Boundary terms in a cluster bound for the extended Hubbard model on the Shastry–Sutherland lattice at n = 1/2

Spin-½ electrons move on an infinite two-dimensional lattice with sites A, B, C and D in each cell. Each cell's bonds, with the far end's cell offset in brackets, are of two types:
  α (sides): A–B, A–C, B–D, C–D, B–A(1,0), D–C(1,0), C–A(0,1), D–B(0,1), with t = 1
  β (dimers): A–D, B–C(1,−1), with t = 2
Each site has five bonds.

  H = Σ_bonds [−t T_ij + V n_i n_j] + Σ_sites U d_i,

with T_ij = Σ_σ (c†_iσ c_jσ + h.c.), n_i = n_i↑ + n_i↓ and d_i = n_i↑ n_i↓. Here V = 3 and U = 4. There are n = 1/2 electrons per site, or 2 per cell, and e is the ground-state energy per site.

Take the cluster A00 B00 C00 D00 B01 C10, with sites numbered 1 to 6 in that order. Sites are named by position, so B10 is site B of cell (1,0). Which equalities between the means of equivalent operators raise its lower bound on e most, once the weights of H's own terms are optimized?

Bounds are rounded outwards (lower ones down, upper ones up). Gaps and percentages come from the printed numbers.

Averaging a ground state over the lattice's symmetries keeps its energy and gives equivalent terms equal means. All sites are equivalent. So if a cluster operator h has the same total coefficient, for each type of term, as one cell of H − μ Σ n_i, then 4e − 2μ = ⟨h⟩, which is at least the lowest level λ of h over all sectors of particle number and Sᶻ. Each bound has its own best μ, and a cluster's means refer to a mixture of the lowest states of h with the right density. The cluster has the bonds α 12 13 24 34 45 46, β 14 56. Equal weights give
  h = −(4/3)(T_12 + T_13 + T_24 + T_34 + T_45 + T_46) − 2(T_14 + T_56) + (8/3)(d_1 + d_2 + d_3 + d_4 + d_5 + d_6) + 4(n_1 n_2 + n_1 n_3 + n_2 n_4 + n_3 n_4 + n_4 n_5 + n_4 n_6) + 3(n_1 n_4 + n_5 n_6) − μ[(2/3)(n_1 + n_2 + n_3 + n_4 + n_5 + n_6)],
and e ≥ −1.4361 at μ ≈ 1.24. The largest sector has 400 states. Some of the means that should agree are (uncertified)
  d_1 0.121, d_2 0.028, d_4 0.026, d_5 0.055;
  T_12 1.028, T_24 0.610, T_45 0.522;
  n_1 n_2 0.104, n_2 n_4 0.064, n_4 n_5 0.131;
  T_14 0.765, T_56 1.184;
  n_1 n_4 0.129, n_5 n_6 0.103;
  n_1 0.657, n_2 0.437, n_4 0.285, n_5 0.592.
The optimized weights, at μ = 4.67, round to
  h = 0.42(T_12 + T_13)/2 − 5.2(T_24 + T_34)/2 − 3.22(T_45 + T_46)/2 − 4.03 T_14 + 0.03 T_56 + 0.21 d_1 + 2.48(d_2 + d_3)/2 + 5.84 d_4 + 7.47(d_5 + d_6)/2 + 2.13(n_1 n_2 + n_1 n_3)/2 + 4.32(n_2 n_4 + n_3 n_4)/2 + 17.55(n_4 n_5 + n_4 n_6)/2 + 2.19 n_1 n_4 + 3.81 n_5 n_6 − 1.23 n_1 − 2.73(n_2 + n_3)/2 − 2.62 n_4 − 12.1(n_5 + n_6)/2.
With 0, 1, 2, … electrons the lowest levels are about 0.00, −8.58, −13.491, −13.497, −13.508, −13.493, −13.25, −11.42, −8.68, −5.68, 0.03, 46.46, 98.64. The proved minimum gives e ≥ [−13.5080 + 4.67 × 2]/4 = −1.0420. A separate certificate, not shown, has less rounded coefficients, and its own minimum over all particle numbers gives −1.0382.

Upper bounds come from trial states. Uncorrelated sites, filled at random so as to minimize just the on-site terms, have energy 1.875. A Hartree–Fock state (densities that differ by up to 0.79 on equivalent sites) gives e ≤ −0.5173. Separate strips holding 13/15 of the bonds, in matrix-product states of bond dimension 50, give e ≤ −0.4232. A gap is the distance from a lower bound to −0.5173, relative to the energy 1.875 + 0.5173 = 2.3923 gained over the uncorrelated sites.

If operators F and G are equivalent in the lattice, a multiple of F − G may be added to h, and the best one forces ⟨F⟩ = ⟨G⟩. Below, operators are averaged over the permutations generated by (2 3)(5 6). We write S_i for the spin at i, P_ij = c†_i↑ c†_i↓ c_j↓ c_j↑ + h.c., X_ij = Σ_σ (c†_iσ c_jσ + h.c.) n_i,−σ, Y_ij = Σ_σ (c†_iσ c_jσ + h.c.)(n_i,−σ − n_j,−σ)², S_ij = ½ c†_i σ c_j + h.c. (σ being the Pauli matrices) and R_kij = c†_k↑ c†_k↓ (c_i↓ c_j↑ + c_j↓ c_i↑) + h.c. For the five types of operator whose means disagree most, among simple ones on up to three orbitals, imposing just the most violated relation gives
  Y_56 − Y_14, with mean 0.067: e ≥ −1.0366;
  X_42 − X_54, with mean 0.053: e ≥ −1.0234;
  P_56 − P_14, with mean 0.050: e ≥ −1.0371;
  X_56 − X_14, with mean 0.047: e ≥ −1.0355;
  R_423 − R_123, with mean 0.044: e ≥ −1.0379.
Each step below makes such trials and keeps the best, reoptimizing all coefficients. An arrow is a translation, and ~ another symmetry.
step | F | G | their sites | ⟨F⟩, ⟨G⟩ before | both after | lower bound | its rise as a share of the starting gap
1 | X_42 | X_54 | D00 B00 ~ B01 D00 | 0.190, 0.137 | 0.173 | −1.0234 | 2.8%
2 | S_5·S_46 | S_4·S_12 | B01 D00 C10 ~ D00 A00 B00 | −0.092, −0.131 | −0.124 | −1.0053 | 3.5%
3 | R_423 | R_123 | D00 B00 C00 ~ A00 B00 C00 | 0.110, 0.041 | 0.108 | −1.0035 | 0.3%
4 | R_456 | R_214 | D00 B01 C10 ~ B00 A00 D00 | 0.136, 0.106 | 0.117 | −1.0020 | 0.3%
5 | X_41 | X_14 | D00 A00 ~ A00 D00 | 0.285, 0.257 | 0.277 | −0.9997 | 0.4%
6 | R_124 | R_412 | A00 B00 D00 ~ D00 A00 B00 | 0.171, 0.146 | 0.154 | −0.9967 | 0.6%
7 | n_1 T_24 | n_4 T_12 | A00 B00 D00 ~ D00 A00 B00 | 0.179, 0.164 | 0.171 | −0.9956 | 0.2%
8 | X_54 | X_12 | B01 D00 ~ A00 B00 | 0.178, 0.163 | 0.176 | −0.9944 | 0.2%
9 | R_234 | R_213 | B00 C00 D00 ~ B00 A00 C00 | 0.094, 0.079 | 0.095 | −0.9941 | 0.1%
10 | Y_45 | Y_12 | D00 B01 ~ A00 B00 | 0.315, 0.296 | 0.312 | −0.9934 | 0.1%
11 | Y_56 | Y_14 | B01 C10 ~ A00 D00 | 0.575, 0.539 | 0.536 | −0.9931 | 0.1%
12 | P_45 | P_24 | D00 B01 ~ B00 D00 | 0.067, 0.056 | 0.058 | −0.9921 | 0.2%
13 | d_2 T_14 | d_4 T_56 | B00 A00 D00 ~ D00 B01 C10 | 0.017, 0.008 | 0.009 | −0.9900 | 0.4%
14 | d_2 T_34 | d_2 T_13 | B00 C00 D00 ~ B00 A00 C00 | 0.020, 0.003 | 0.019 | −0.9890 | 0.2%
15 | n_2 n_3 n_4 | n_1 n_2 n_3 | B00 C00 D00 ~ A00 B00 C00 | 0.063, 0.050 | 0.064 | −0.9885 | 0.1%

At step 2 the largest mismatch, 0.061 between R_423 and R_123, would have gained 0.0009, against 0.0181 for the one kept.

Optimizing the weights of H's terms imposes 12 relations and gives −1.0382. Whole families add to that:
family | more relations | lower bound | share of that gap closed
+ X_ij | 7 | −1.0172 | 4.0%
+ S_k·S_ij | 5 | −1.0175 | 4.0%
+ S_i·S_j | 3 | −1.0256 | 2.4%
+ n_i d_j | 7 | −1.0289 | 1.8%
+ n_k T_ij | 5 | −1.0304 | 1.5%
+ Y_ij | 3 | −1.0328 | 1.0%
+ d_k T_ij | 5 | −1.0328 | 1.0%
+ R_kij | 5 | −1.0342 | 0.8%
+ n_k S_i·S_j | 5 | −1.0357 | 0.5%
+ n_k n_i n_j | 2 | −1.0363 | 0.4%
+ P_ij | 3 | −1.0364 | 0.3%
+ d_k S_i·S_j | 5 | −1.0375 | 0.1%
+ d_i d_j | 3 | −1.0379 | 0.1%
+ the families on up to two orbitals together | 26 | −0.9987 | 7.6%
+ the families on up to three orbitals together | 58 | −0.9807 | 11%
The first eight families' largest mismatches at the optimized weights are X_42 0.190 against X_54 0.137; S_5·S_46 −0.088 against S_4·S_12 −0.126; S_4·S_5 −0.032 against S_2·S_4 −0.045; n_2 d_6 0.085 against n_5 d_3 0.076; n_4 T_12 0.168 against n_5 T_46 0.139; Y_56 0.592 against Y_14 0.525; d_2 T_34 0.018 against d_2 T_13 0.011; R_423 0.113 against R_123 0.069.
The last row took 4 s from a warm start, and the 15 chosen relations reach 86% of its gain over their starting point.

The gap 0.4634 of the best bound splits among the terms of H by the difference of their uncertified means:
term | coefficient per site | mean in the bound | in the best trial state | part of the gap
d_i | 4 | 0.07225 | 0.10198 | 0.1189
T_ij on α bonds | −2 | 0.67034 | 0.36636 | 0.6080
n_i n_j on α bonds | 6 | 0.12934 | 0.07346 | −0.3353
T_ij on β bonds | −1 | 0.92625 | 0.94638 | −0.0201
n_i n_j on β bonds | 1.5 | 0.14745 | 0.20871 | 0.0919

Result: −0.9807 ≤ e ≤ −0.5173, a gap of 19%. The lower bound comes from adding the families on up to three orbitals together, by a separate certificate that is not shown.